A random-field ferromagnet on the simple cubic lattice, repeating every 27 sites

The infinite simple cubic lattice consists of the integer points (x, y, z), with metric R² = x² + y² + z². Spins σ = ±1 have H = −Σ J σσ′ − Σ η σ, with bonds on the pairs at R² = 1. The couplings have periods (3,0,0), (0,3,0) and (0,0,3). A cell's sites are a (0,0,0), b (1,0,0), c (2,0,0), d (0,1,0), e (1,1,0), f (2,1,0), g (0,2,0), h (1,2,0), i (2,2,0), j (0,0,1), k (1,0,1), l (2,0,1), m (0,1,1), n (1,1,1), o (2,1,1), p (0,2,1), q (1,2,1), r (2,2,1), s (0,0,2), t (1,0,2), u (2,0,2), v (0,1,2), w (1,1,2), x (2,1,2), y (0,2,2), z (1,2,2), A (2,2,2). Two letters name a bond, which may cross into the next cell. Unless listed, J = 1 and η = 0.

Sample 1: η = −1 on f, t, x; η = 1 on a, h, n, r; η = −2 on e, p, y; η = 2 on b, s, z; η = −3 on l; η = 3 on d; η = 4 on c, i; η = −5 on q, w; η = −6 on m, u; η = 6 on j.
Sample 2: η = −1 on e, l, x; η = 1 on r; η = −2 on f, n; η = 2 on u; η = −3 on b, g, i; η = 3 on s, w; η = −4 on a; η = 5 on z, A; η = −6 on y.
Sample 3: η = −1 on o; η = −2 on h; η = −3 on c, f, k, m, q, s, u, z; η = 3 on d; η = −4 on p, v, y; η = −5 on j; η = 5 on e, l, t; η = 6 on g.
Sample 4: η = −1 on b; η = 1 on i; η = −2 on k, t, A; η = 2 on l, r; η = 3 on d, w.

Bound each sample's ground-state energy per cell, E₀, over all configurations of the infinite lattice.

Per cell, E = −S + 2W, where S is the sum of the strengths |J| and |η|, and W is that sum over the broken (positive) terms. A path of bonds between opposite fields, written [a…b], must break a bond or an end's field. If such paths are weighted so that those through each term add to at most its strength, their total weight is at most W. Those tried here repeat no letter and have at most 6 terms.

Sample 1 has S = 142. Its shortest candidates have 3 terms ([be], [bt], [cf], [cl], [cu], [de], [df], [dm], [eh], [en], [fi], [hq], [jl], [jm], [jp], [lr], [mn], [nq], [nw], [pr], [qr], [qz], [st], [su], [sy], [tz], [wz], [yz]), and the best weights give W ≥ 17. Breaking be, cl, cu, de, dm, jl, jm, jp, su, sy, f, h, n, r, t, z in every cell (a single letter is a field) would pay for these, but gives [agp] no break. Allowing up to 4, 5 terms (166, 836 candidates) gives 26, 27.
The certificate puts weight 1 on [be], [cl], [cu], [dm], [eh], [fi], [jm], [jp], [jl], [lr], [mn], [qz], [st], [wz], [asu], [bhq], [cfx], [dvm], [dew], [irq], [iAu], [igy], [jsy], [jkq], [svw], [cbtw], [jagp]. So E₀ ≥ −142 + 2·27 = −88.
Setting σ = +1 only on j breaks aj, jk, jl, jm, jp, js, a, b, c, d, h, i, n, r, s, z, so W = 27 and E₀ = −88. The shortest paths proved 63% of W.

Sample 2 has S = 126. Its shortest candidates have 3 terms ([as], [ew], [iA], [ir], [lr], [lu], [nw], [sy], [ux], [wx], [xA], [yA], [yz]), and the best weights give W ≥ 10. Breaking as, ew, ir, iA, nw, sy, yz, yA, l, x in every cell would pay for these, but gives [ajs] no break. Allowing up to 4, 5 terms (78, 412 candidates) gives 18, 19.
The certificate puts weight 1 on [as], [ir], [iA], [lu], [nw], [sy], [xA], [yz], [yA], [ajs], [btu], [bhz], [ewz], [fxw], [nqz], [wvy], [bktz], [forA], [icuA]. So E₀ ≥ −126 + 2·19 = −88.
Setting σ = −1 on the whole cell breaks r, s, u, w, z, A, so W = 19 and E₀ = −88. The shortest paths proved 53% of W.

Sample 3 has S = 149. Its shortest candidates have 3 terms ([cl], [df], [dm], [dv], [ef], [eh], [gh], [gp], [gy], [jl], [kl], [kt], [lo], [lu], [st], [tu], [tz]), and the best weights give W ≥ 17. Breaking cl, df, dm, dv, ef, eh, gh, gp, gy, jl, kl, kt, lo, lu, st, tu, tz in every cell would pay for these, but gives [cig] no break. Allowing up to 4 terms (100 candidates) gives 24.
The certificate puts weight 1 on [cl], [dv], [df], [eh], [ef], [gp], [gy], [gh], [jl], [kt], [kl], [lu], [lo], [st], [tz], [tu], [cig], [das], [enm], [ewv], [ebk], [gaj], [gdm], [twz]. So E₀ ≥ −149 + 2·24 = −101.
Setting σ = −1 on the whole cell breaks d, e, g, l, t, so W = 24 and E₀ = −101. The shortest paths proved 71% of W.

Sample 4 has S = 99. Its shortest candidates have 3 terms ([iA], [kl], [rA], [tw]), and the best weights give W ≥ 4. Breaking iA, kl, rA, tw in every cell would pay for these, but gives [bew] no break. Allowing up to 4 terms (26 candidates) gives 7.
The certificate puts weight 1 on [iA], [kl], [rA], [tw], [bad], [knw], [lut]. So E₀ ≥ −99 + 2·7 = −85.
Setting σ = +1 on the whole cell breaks b, k, t, A, so W = 7 and E₀ = −85. The shortest paths proved 57% of W.

All this took 2 s.